The Hartree–Fock weight in H₂AlCH₂, from energy moments

H₂AlCH₂ has the twofold axis z pointing from Al to C, and its two ends twisted by τ from the planar (yz) form. It has Al–H = 1.59 Å, Al–C = 1.93 Å, C–H′ = 1.10 Å, ∠HAlC = 119°, ∠H′CAl = 124° and τ = 0°. Ĥ is the Coulomb Hamiltonian of 9 electrons (14 more are frozen) in 9 orbitals: 6a₁² 2b₂² 7a₁² 3b₂² 2b₁¹ of Hartree–Fock (ROHF) in cc-pVDZ, and the lowest 4 of the 6 virtual combinations closest to the STO-3G space. Its rounded integrals define a finite-basis problem, not the continuum one. Energies are in mEh, with totals counted from E(ROHF) = −282.055 Eh. The spin-averaged Fock levels are 6a₁ −559 (42% on Al), 2b₂ −557 (51% on C), 7a₁ −436 (43% on C), 3b₂ −422 (70% on H), 2b₁ −134 (92% on C), 3b₁ 236 (91% on Al), 8a₁ 363 (53% on Al), 4b₂ 508 (52% on Al) and 9a₁ 537 (63% on Al). Percentages are uncertified weights of orbitals on sets of like atoms and, below, of vectors in excitations i → a of the ROHF determinant (only the largest are listed).

ψ is the lowest of 2168 ²B₁ states (in C₂v), with energy E₀. Bound w = |⟨Φ|ψ⟩|², for the ROHF determinant Φ, from its Lanczos coefficients a_k (diagonal) and b_k, which encode its energy moments, and a sharp floor under the second level. Bounds are rounded outwards. Widths are taken from the printed bounds; other table entries, intermediate steps and diagnostics use unrounded values.

As exceptions, (V/D)², the share of the variance and the share of the slack come from the printed numbers.

The second ²B₁ level (90% 2b₁ → 3b₁), rounded down, is β = 286. A verified Cholesky factorization of Ĥ − β plus a rank-one term proves that only ψ lies below it (this step needs the whole matrix, and is not timed below). So w is Φ's whole weight below 286. These are the heaviest excitations in ψ, each with the norm V and mean energy D of its part of ĤΦ, and the first-order weight (V/D)² (all uncertified):
excitation | coupling V | energy D | (V/D)² | weight in ψ
3b₂² → 8a₁² | 58 | 1061 | 0.0030 | 0.0034
6a₁ 3b₂ → 8a₁ 4b₂ | 65 | 1449 | 0.0020 | 0.0028
7a₁ 3b₂ → 8a₁ 4b₂ | 51 | 1276 | 0.0016 | 0.0023
6a₁ 7a₁ → 8a₁ 9a₁ | 59 | 1488 | 0.0016 | 0.0021
7a₁² → 8a₁² | 43 | 1140 | 0.0014 | 0.0016

Their V² make up 46% of the variance, b₁² = 183.95². With a₁ = 0, Cantelli's inequality gives w ≥ 286²/(286² + 183.95²) ≈ 0.707. Next, a₂ = 1268.14, so the Ritz values are 634.07 ∓ √(634.07² + 183.95²) = −26.14 and 1294.28. As E₀ is below the first, averaging (Ĥ − 1294.28)² in Φ gives w ≤ (183.95² + 1294.28²)/1320.42² ≈ 0.981 (Gauss). For the other side, the pivots of the Lanczos matrix minus β start from d₁ = −286, with d₂ = 1268.14 − 286 + 183.95²/286 = 1100.5. Closing the chain with a* = β + b₂²/d₂ = 286 + 370.74²/1100.5 = 410.9 makes β an eigenvalue, with the levels −34.1, 286 and 1427.1 (Gauss–Radau) and the lowest eigenvector (1, −0.1852, 0.1543). No spectrum with these moments has less weight below β (Chebyshev–Markov–Stieltjes), so w ≥ 1/(1 + 0.1852² + 0.1543²) ≈ 0.945.

Repeating this for 9 steps (47 ms to find a_k and b_k), the lowest levels also enclose E₀ (Lehmann, Ritz). The last column uses the uncertified w = 0.97523:
k | a_k | b_k | d_k | a* | E₀ ≥ | E₀ ≤ | w ≥ | w ≤ | width/(1 − w)
1 | 0 | 184 | −286 | 168 | −118.4 | 0 | 0.707 | 1 | 12
2 | 1268 | 371 | 1100 | 411 | −34.1 | −26.1 | 0.945 | 0.981 | 1.5
3 | 1882 | 798 | 1471 | 719 | −29.0 | −27.6 | 0.9696 | 0.9771 | 0.30
4 | 2198 | 1163 | 1478 | 1201 | −28.34 | −27.93 | 0.9734 | 0.9762 | 0.11
5 | 2726 | 1406 | 1525 | 1582 | −28.19 | −28.03 | 0.9744 | 0.9758 | 0.057
6 | 3312 | 1504 | 1730 | 1593 | −28.135 | −28.075 | 0.97491 | 0.97546 | 0.022
7 | 3580 | 1616 | 1987 | 1601 | −28.114 | −28.090 | 0.97511 | 0.97535 | 0.0097
8 | 3408 | 1634 | 1807 | 1762 | −28.1056 | −28.0963 | 0.97518 | 0.97530 | 0.0048
9 | 3000 | 1381 | 1237 | 1829 | −28.1035 | −28.0996 | 0.975212 | 0.975262 | 0.0020

At k = 3, 75% of the slack is in the lower bound, whose spectrum puts 0.010 at 286. The true second level has 0.00050, and the heaviest excited levels have 0.0014 at 593 (57% 6a₁ → 8a₁), 0.0021 at 1078 (15% 7a₁² → 8a₁ 9a₁) and 0.0015 at 1119 (12% 3b₂² → 8a₁ 9a₁), uncertified. Lowering β to 129 or 35 would leave w ≥ 0.953 or 0.863. Knowing E₀ = −28.10 would give Eckart's w ≥ 286/314.10 ≈ 0.910, and Gordon's w ≤ 1/(1 + (28.10/183.95)²) ≈ 0.978, and then [0.9712, 0.9759] at k = 2, [0.97451, 0.97545] at k = 3 and [0.97500, 0.97531] at k = 4.

Varying Al–C, with new orbitals each time:
Al–C | b₁ | a₂ | b₂ | β | w ≥ (Cantelli) | w at k = 2 | w later | heaviest excitation
1.70 Å | 177 | 1351 | 366 | 339 | 0.785 | [0.961, 0.984] | [0.9766, 0.9814] at k = 3 | 0.38% 3b₂² → 8a₁²
1.93 Å | 184 | 1268 | 371 | 286 | 0.707 | [0.945, 0.981] | [0.9734, 0.9762] at k = 4 | 0.34% 3b₂² → 8a₁²
2.30 Å | 197 | 1138 | 374 | 224 | 0.562 | [0.904, 0.973] | [0.9600, 0.9635] at k = 5 | 0.66% 7a₁² → 8a₁²
2.60 Å | 202 | 1064 | 401 | 185 | 0.455 | [0.856, 0.968] | [0.9441, 0.9484] at k = 6 | 1.6% 7a₁² → 8a₁²
3.10 Å | 206 | 991 | 445 | 98 | 0.184 | [0.668, 0.962] | [0.8965, 0.9011] at k = 9 | 4.2% 7a₁² → 8a₁²

So w falls at each step from 1.70 Å to 3.10 Å.